Casimir bounds for Fe₈ as a sulfide-bridged doubly bridged double cubane

All 8 sites are Fe²⁺ (s = 2). H = Σ J Sᵢ·Sⱼ over 14 bonds (model values, cm⁻¹):
J = 100 on 3–6, 4–5
J = 50 on 1–2, 1–3, 1–4, 2–3, 2–4, 3–4, 5–6, 5–7, 5–8, 6–7, 6–8, 7–8
Bound E₀, the lowest of its 390,625 energies, by splitting H into solvable pieces.

Bounds are rounded outwards (lower ones down, upper ones up). Gaps, the slack and its shares come from the printed numbers.

If H is a sum of pieces, E₀ is at least the sum of their lowest eigenvalues. S(A) sums the spins on the sites A, so S(A)² = Σ s(s+1) + 2Σ Sᵢ·Sⱼ. Two such spins of sizes a and b, coupled to c (written a ⊗ b → c), have S(A)·S(B) = [c(c+1) − a(a+1) − b(b+1)]/2. Images are under the 16 symmetries generated by (7 8), (3 4)(5 6), (1 2) and (1 7)(2 8)(3 5)(4 6).

Minimizing each bond, E₀ ≥ −12×50×2×(2 + 1) − 2×100×2×(2 + 1) = −4800. That would need S₃·S(1,2,4,6) = −4×6 = −24, below its minimum −18.

A star is a site with some of its neighbours. A linear program shares the couplings among stars:
  25 S₁·S(2,3,4) ≥ −25×2×(6 + 1) = −350; likewise S₂·S(1,3,4), S₇·S(5,6,8) and S₈·S(5,6,7)
  25 S₃·S(1,2,6) ≥ −25×2×(6 + 1) = −350; likewise S₄·S(1,2,5), S₅·S(4,7,8) and S₆·S(3,7,8)
  25 S₃·S(4,6) ≥ −25×2×(4 + 1) = −250; likewise S₄·S(3,5), S₅·S(4,6) and S₆·S(3,5)
Pairs in several pieces get their full J: 2×25 = 50 on 1–2, 1–3, 3–4; 4×25 = 100 on 3–6 (and pairs equivalent by symmetry). So E₀ ≥ −4×350 − 4×350 − 4×250 = −3800. No weights do better: ⟨Sᵢ·Sⱼ⟩ = −6 on 1–2, 3–6, 4–5, 7–8; −4 on 1–3, 1–4, 2–3, 2–4, 3–4, 5–6, 5–7, 5–8, 6–7, 6–8 obeys all such inequalities at this energy. But it makes S(1,2,3,4)² = 24 + 2×(−6 − 5×4) = −28, below its minimum 0.

Adding triangles and tetrahedra:
  25 S(1,2,3,4)² ≥ 0; likewise S(5,6,7,8)²
  100 S₃·S₆ ≥ −100×2×(2 + 1) = −600; likewise S₄·S₅
Subtract the squares' s(s+1) terms, 200×6 = 1200. So E₀ ≥ −2×600 − 1200 = −2400. Bicliques such as S(1,2)·S(3,4) gain nothing.

S(A)², S(B)² and S(A)·S(B) commute, so mixed pieces are solvable too, bonded or not:
  25 S₃·S(1,2,4,6) + 6.25 S(1,2,4,6)² is least at 2 ⊗ 4 → 2: 25×(−10) + 6.25×20 = −125 [4 images]
  −12.5 S₃·S(5,7,8) + 6.25 S(5,7,8)² is least at 2 ⊗ 2 → 4: −12.5×4 + 6.25×6 = −12.5 [4 images]
  50 S₃·S₆ ≥ −50×2×(2 + 1) = −300; likewise S₄·S₅
Pairs in several pieces get their full J: 4×12.5 = 50 on 1–2; 25 + 2×12.5 = 50 on 1–3; 12.5 − 12.5 = 0 on 1–5; 2×25 = 50 on 3–4; 2×12.5 − 2×12.5 = 0 on 3–5; 50 + 2×25 = 100 on 3–6 (and pairs equivalent by symmetry). Subtract the squares' s(s+1) terms, 175×6 = 1050. So E₀ ≥ −4×125 − 4×12.5 − 2×300 − 1050 = −2200.

Any state's mean energy bounds E₀ from above. A collinear state with 2, 3, 5, 7 down frustrates 1–4, 2–3, 5–7, 6–8 and gives −2×400 − 8×200 + 4×200 = −1600. In a coupled state Sᵢ acts as gᵢS(A) (projection theorem), with g = 1 at first. Joining A to B adds the energy K times the product S(A)·S(B), where K = Σ J gᵢgⱼ over the bonds between them:
  Align S(3,5) to 4: g = 1/2.
  Align S(4,6) to 4: g = 1/2.
  S₇ with S₈, 2 ⊗ 2 → 0: product (0 − 6 − 6)/2 = −6, K = 50, energy −300.
  S₁ with S₂, 2 ⊗ 2 → 0: product (0 − 6 − 6)/2 = −6, K = 50, energy −300.
  S(3,5) with S(4,6), 4 ⊗ 4 → 0: product (0 − 20 − 20)/2 = −20, K = 2×50×(1/2)×(1/2) + 2×100×(1/2)×(1/2) = 75, energy −1500.
So E₀ ≤ −2×300 − 1500 = −2100, with S = 0.

method | certified E₀ | relative gap to −2122.1
14 bonds | ≥ −4800.0 | 126%
+ 60 stars | ≥ −3800.0 | 79%
+ 10 triangles and tetrahedra | ≥ −2400.0 | 13%
+ 7 bicliques | ≥ −2400.0 | 13%
10 pieces as above | ≥ −2200.0 | 3.7%
SDP, ⟨O†O⟩ ≥ 0 for O linear in the spins (7 moments, <0.1 s) | ≥ −2400.1 | 13%
SDP, O quadratic (67 moments, 0.1 s) | ≥ −2124.1 | 0.094%
collinear | ≤ −1600.0 | 25%
coupled | ≤ −2100.0 | 1.0%
matrix-product state (5 multiplets kept, S = 0, 1 s) | ≤ −2122.1 | 0

Uncertified ⟨Sᵢ·Sⱼ⟩, averaged over images, in the matrix-product state (coupled state in brackets): −6.00 (−6.00) on 1–2, 0.00 (0.00) on 1–3, −4.46 (−5.00) on 3–4, −5.38 (−5.00) on 3–6. The last split's slack, −2122.1 + 2200 = 77.9, divides among its pieces by how far their means in that state (from unrounded correlations) exceed their minima:
piece | mean | minimum | share with images
50 S₃·S₆ | −268.9 | −300 | 80%
25 S₃·S(1,2,4,6) + 6.25 S(1,2,4,6)² | −123.0 | −125 | 10%
−12.5 S₃·S(5,7,8) + 6.25 S(5,7,8)² | −10.5 | −12.5 | 10%